Slowest relaxation of a stirred mixture of 4 species

N particles react by
2A ⇌ A + B, k = 1 forward, 3 back
A + B ⇌ 2B, k = 1 forward, 3 back
A + C ⇌ B + C, k = 2 forward, 6 back
A + C ⇌ B + D, k = 1 forward, 3 back
A + D ⇌ B + D, k = 1 forward, 3 back
2C ⇌ C + D, k = 2 forward, 2 back
2C ⇌ 2D, k = 1 forward, 1 back
at rates k·nn′/N, or k·n(n − 1)/N for like reactants. Bound the master equation's least nonzero decay rate Δ, over all compositions, as N → ∞.

All bounds are rounded outwards (lower ones down, upper ones up). The percentage width comes from the printed bounds.

Write dp/dt = −Hp/N. Detailed balance holds at A:B:C:D = 3:1:1:1, so H is similar to a sum of positive terms hᵢⱼ, one for each pair of particles. It conserves n(C) + n(D). Two particles: H = [[2,−3,0], [−2,4,−6], [0,−1,6]] on AA,AB,BB; H = [[3,0,−6,−3], [0,1,0,−3], [−2,0,6,0], [−1,−1,0,6]] on AC,AD,BC,BD; H = [[6,−2,−2], [−4,2,0], [−2,0,2]] on CC,CD,DD. So a pair term has norm at most 8.714.

Upper bounds. The fractions obey a′ = −a² + 2ab − 3ac − ad + 3b² + 6bc + 6bd, b′ = a² − 2ab + 3ac + ad − 3b² − 6bc − 6bd, c′ = −ac + 3bd − 4c² + 2cd + 2d², d′ = ac − 3bd + 4c² − 2cd − 2d². Near an equilibrium, linear observables are eigenfunctions up to an error of order 1/√N, so each nonzero eigenvalue x of the linearized dynamics is at least Δ. Among the species present, its matrix is minus the Jacobian. For absent species it is instead minus the rate matrix of one such particle in that background, which counts as lost when a reaction leaves two of them. A search for equilibria with low x gave these examples. By composition A:B:C:D,
3:1:0:0 has [[4,−12,0,0], [−4,12,0,0], [0,0,3,−3], [0,0,−3,3]]/4, x²(2x − 3)(x − 4) = 0, so Δ ≤ 3/2.
0:0:1:1 has [[2,−6,0,0], [−2,6,0,0], [0,0,3,−3], [0,0,−3,3]], x²(x − 6)(x − 8) = 0, so Δ ≤ 6.
18:6:1:1 has [[28,−84,18,−18], [−28,84,−18,18], [1,−3,24,−24], [−1,3,−24,24]]/26, x²(169x² − 1040x + 1308) = 0, so Δ ≤ (40 − 2√73)/13 ≤ 1.763.
3:1:1:1 has [[8,−24,3,−3], [−8,24,−3,3], [1,−3,9,−9], [−1,3,−9,9]]/6, x²(3x² − 25x + 46) = 0, so Δ ≤ (25 − √73)/6 ≤ 2.743.
3:1:2:2 has [[12,−36,3,−3], [−12,36,−3,3], [2,−6,15,−15], [−2,6,−15,15]]/8, x²(4x² − 39x + 87) = 0, so Δ ≤ (39 − √129)/8 ≤ 3.456.

Lower bounds. H² sums products of pair terms that coincide (≥ 0), share one particle (T) or are disjoint (R ≥ 0). If T + tR ≥ κH for n particles and some fixed t, averaging over the n-subsets of N particles gives T + tR(n − 3)/(N − 3) ≥ κH(N − 2)/(n − 2). For large N the left side is at most H², so Δ ≥ κ/(n − 2). For n = 3, κ is the least generalized eigenvalue away from the zero mode. On the classes of connected states on which H acts:
AAA,AAB,ABB,BBB: H = [[6,−6,0,0], [−6,10,−12,0], [0,−4,14,−18], [0,0,−2,18]], T = [[42,−60,54,0], [−60,118,−192,162], [18,−64,182,−396], [0,6,−44,234]], (κ − 4)(κ − 10)(κ − 16) = 0, κ = 4
AAC,AAD,ABC,ABD,BBC,BBD: H = [[8,0,−9,−3,0,0], [0,4,0,−6,0,0], [−6,0,13,0,−18,−6], [−2,−4,0,11,0,−12], [0,0,−3,0,18,0], [0,0,−1,−2,0,18]], T = [[66,6,−117,−30,144,90], [6,22,0,−51,0,54], [−78,0,183,21,−390,−132], [−20,−34,21,101,0,−246], [16,0,−65,0,240,6], [10,6,−22,−41,6,228]], 210κ⁵ − 8845κ⁴ + 130423κ³ − 794294κ² + 1769471κ − 364833 = 0, κ = 0.2288
ACC,ACD,ADD,BCC,BCD,BDD: H = [[12,−2,−2,−12,−3,0], [−4,6,0,0,−9,−6], [−2,0,4,0,0,−6], [−4,0,0,18,−2,−2], [−2,−3,0,−4,14,0], [0,−1,−2,−2,0,14]], T = [[114,−14,−16,−240,−9,48], [−28,37,6,96,−93,−66], [−16,3,16,36,6,−66], [−80,16,12,240,−42,−48], [−6,−31,4,−84,135,6], [16,−11,−22,−48,3,126]], 1487κ⁵ − 54604κ⁴ + 703219κ³ − 3821766κ² + 8067516κ − 5043600 = 0, κ = 1.068
CCC,CCD,CDD,DDD: H = [[18,−4,−2,0], [−12,10,−4,−6], [−6,−4,6,0], [0,−2,0,6]], T = [[240,−72,−16,24], [−216,104,−16,−48], [−48,−16,32,0], [24,−16,0,24]], κ³ − 23κ² + 142κ − 256 = 0, κ = 3.389
So Δ ≥ 0.228.
For n = 4, t = 1, κ is the least generalized eigenvalue away from the zero mode. On the classes of connected states on which H acts:
AAAA,AAAB,AABB,ABBB,BBBB: H = [[12,−9,0,0,0], [−12,18,−18,0,0], [0,−9,24,−27,0], [0,0,−6,30,−36], [0,0,0,−3,36]], T + R = [[192,−216,144,0,0], [−288,480,−624,432,0], [96,−312,736,−1224,864], [0,48,−272,960,−2016], [0,0,16,−168,1152]], (κ − 8)(3κ − 56)(3κ − 88)(κ − 40) = 0, κ = 8
the 8 states connected to AAAC: κ = 1.144
the 9 states connected to AACC: κ = 2.439
the 8 states connected to ACCC: κ = 4.778
CCCC,CCCD,CCDD,CDDD,DDDD: H = [[36,−6,−2,0,0], [−24,24,−8,−6,0], [−12,−12,16,−6,−12], [0,−6,−4,12,0], [0,0,−2,0,12]], T + R = [[1176,−288,−40,48,24], [−1152,672,−192,−120,96], [−240,−288,320,−72,−240], [192,−120,−48,144,0], [24,24,−40,0,120]], 17κ⁴ − 1296κ³ + 33120κ² − 338176κ + 1188096 = 0, κ = 8.456
So Δ ≥ 0.572.

Lower bounds on Δ as n grows. Knabe's version uses only the n-particle gap ε and the pair term's norm, and the other columns are κ/(n − 2):
n | largest matrix | gap ε of H ≥ | Knabe (ε − 8.714)/(n − 2) | t = 0 | t = 1 | t = 100 | seconds
3 | 6 | 2.158 | none | 0.228 | 0.228 | 0.228 | 0.04
4 | 9 | 3.549 | none | 0.537 | 0.572 | 0.851 | 0.06
5 | 12 | 4.978 | none | 0.717 | 0.763 | 0.973 | 0.08
7 | 20 | 7.889 | none | 0.924 | 0.974 | 1.10 | 0.09
10 | 36 | 12.31 | 0.4495 | 1.08 | 1.12 | 1.21 | 0.1
15 | 72 | 19.75 | 0.848 | 1.21 | 1.25 | 1.30 | 0.3
25 | 182 | 34.7 | 1.12 | 1.31 | 1.34 | 1.37 | 2

So 1.37 ≤ Δ ≤ 3/2, a width of 8.7% of the upper bound. A worst state (uncertified) at n = 25, t = 100 has mean composition 72:24:2:2%, against 75:25:0:0% for the best equilibrium above.